Second-order bounds on the number of promoted electrons in ZnF

ZnF has a bond of 1.80 Å, with z pointing from Zn to F. Ĥ is the Coulomb Hamiltonian of 7 electrons (32 more are frozen) in 9 orbitals: 9σ² 4π⁴ 10σ¹ of Hartree–Fock (ROHF) in cc-pVTZ, and the 5 virtual combinations with the largest summed exchange integrals with them. Its rounded integrals define a finite-basis problem, not the continuum one. Energies are in Eh, with totals counted from E(ROHF) = −1877.328 Eh. The spin-averaged Fock levels are 9σ −0.557 (89% on F), 4π −0.537 (97% on F), 10σ −0.156 (97% on Zn), 11σ 4.819, 5π 4.892 and 2δ 5.757. Percentages are uncertified weights of orbitals on atoms and, below, of vectors in excitations i → a of the ROHF determinant (only the largest are listed).

ψ is the lowest of 1536 ²A₁ states (in C₂v), and A is the number of promoted electrons, the total occupation of the orbitals that ROHF leaves empty. Operators are projected on these states. Enclose ⟨A⟩ in ψ with a width quadratic in the error of the trial states φ: configuration interaction truncated by excitation rank. A sharp floor under the second level may be used. Bounds are rounded outwards. Widths are taken from the printed bounds; other table entries, intermediate steps and diagnostics use unrounded values.

As exceptions, shares of the width and ratios quoted in the text come from the printed numbers. The bound s on the sine of φ's angle to ψ is rounded up.

The one-electron matrix of A has the rounded eigenvalues 0 (×4), 1 (×5). Filling the unrounded ones from either end with 4 up spins and 3 down spins gives A₋ = 0 ≤ A ≤ A₊ = 7. The second ²A₁ level (99% 9σ → 10σ), rounded down, is β = 0.292. A verified Cholesky factorization of Ĥ − β plus a rank-one term proves that only ψ lies below it (this step needs the whole matrix, and is not timed below). Let E and a be the means in φ, r = (Ĥ − E)φ, σ = ‖r‖ and f = (A − a)φ. By Temple and Eckart, the sine of φ's angle to ψ is at most s = σ/√(σ² + (β − E)²).

For x ⊥ φ, subtracting [Ĥ, |x⟩⟨φ| − |φ⟩⟨x|] from A leaves ⟨A⟩ unchanged since ψ is an eigenstate (the hypervirial theorem). In φ, the mean becomes a′ = a − 2⟨r, x⟩ and the spread ρ = ‖f − Kx‖, where K is Ĥ − E projected off φ. Splitting ψ along and across φ then puts ⟨A⟩ between a′ ∓ 2sρ + s²(A∓ − a′ ∓ 2σ‖x‖), and solving Kx ≈ f removes the term linear in s.

CISDTQ has E = −0.0544 and σ = 0.004771, so s = 0.004771/√(0.004771² + 0.3464²) ≈ 0.0138. It has a = 0.01000, ‖f‖ = 0.1410 and ⟨r, f⟩ = 0. On f, K has mean 10.861 and root mean square 10.897, so the best multiple is x = (10.861/10.897²) f = 0.0915 f, with ρ = 0.1410×√(1 − (10.861/10.897)²) ≈ 0.011. With x minimizing ρ among m vectors f, Kf, …:
m | ms | ρ | ‖x‖ | a′ | 2sρ | lower | upper
0 | – | 0.141 | 0 | 0.01000 | 0.00388 | 0.0061 | 0.0153
1 | 6 | 0.0114 | 0.0129 | 0.01000 | 0.000314 | 0.0096 | 0.0117
2 | 13 | 0.00410 | 0.0131 | 0.01000 | 0.000113 | 0.0098 | 0.0115
4 | 22 | 0.00109 | 0.0132 | 0.01000 | 3.01×10⁻⁵ | 0.0099 | 0.0114
8 | 32 | 2.59×10⁻⁵ | 0.0132 | 0.01000 | 7.14×10⁻⁷ | 0.0100 | 0.0114
16 | 48 | 2.26×10⁻⁶ | 0.0132 | 0.01000 | 6.22×10⁻⁸ | 0.0100 | 0.0114

At m = 4 the bounds are 0.01000 − 3.01×10⁻⁵ − 0.000190×(0.010 + 0.00013) and 0.01000 + 3.01×10⁻⁵ + 0.000190×(6.990 + 0.00013). The two terms in ρ are then 4.0% of the width, against 84% at m = 0. The last x is 25% 9σ 4π → 11σ 5π, 22% 4π² → 5π² and 17% 4π² → 2δ², and its largest contributions to a′ − a are 2.8×10⁻⁷ (9σ² 4π³ → 11σ² 5π³) and 1.1×10⁻⁷ (9σ 4π⁴ → 11σ 5π⁴).

Diagonalization gives 0.01000, from which these errors are counted. Each row uses the first m within 15% of its best width, and the last column divides its width by 0.0100, the distance from ROHF's 0 to the uncertified true 0.0100 (A₋ or A₊ marks a bound no better than that):
φ | dimension | σ | s | error of a | of the last a′ | width at m = 0 | m used | lower | upper | relative width
ROHF | 1 | 0.770 | 0.935 | −0.010 | −0.010 | 6.2 | 0 | A₋ | 6.2 | 620
CIS | 12 | 0.770 | 0.935 | −0.010 | −0.010 | 6.2 | 0 | A₋ | 6.2 | 620
CISD | 109 | 0.0715 | 0.203 | −0.00014 | −4.7×10⁻⁵ | 0.36 | 1 | A₋ | 0.31 | 31
CISDT | 457 | 0.0604 | 0.172 | −9.5×10⁻⁵ | −3.3×10⁻⁵ | 0.27 | 1 | A₋ | 0.23 | 23
CISDTQ | 1014 | 0.00477 | 0.0138 | −7.9×10⁻⁷ | −1.6×10⁻⁷ | 0.0092 | 4 | 0.0099 | 0.0114 | 0.15
CISDTQ5 | 1407 | 0.00146 | 0.00422 | −6.1×10⁻⁸ | −1.3×10⁻⁸ | 0.0026 | 4 | 0.00999 | 0.01014 | 0.015

For ROHF and CIS the commutator gains less than 15%. From CIS to CISDTQ5, s falls 220-fold, the plain width 2400-fold and the corrected one 41000-fold. The largest changes of occupation from ROHF are 9σ −0.003, 4π −0.007, 11σ +0.002, 5π +0.005 and 2δ +0.003 (uncertified).

Changing Zn–F from 1.80 Å, with new orbitals, CISDTQ5 gives:
Zn–F | ROHF | range | s | m | ρ | a′ | lower | upper
1.60 Å | 0 | [0, 7] | 0.0033 | 8 | 0.00017 | 0.009234 | 0.009232 | 0.009309
2.10 Å | 0 | [0, 7] | 0.0056 | 4 | 0.0013 | 0.01056 | 0.01054 | 0.01080
2.40 Å | 0 | [0, 7] | 0.0072 | 4 | 0.0016 | 0.01049 | 0.01046 | 0.01087
2.90 Å | 0 | [0, 7] | 0.011 | 4 | 0.0015 | 0.00969 | 0.00966 | 0.01052

So ⟨A⟩ rises at each step up to 2.10 Å.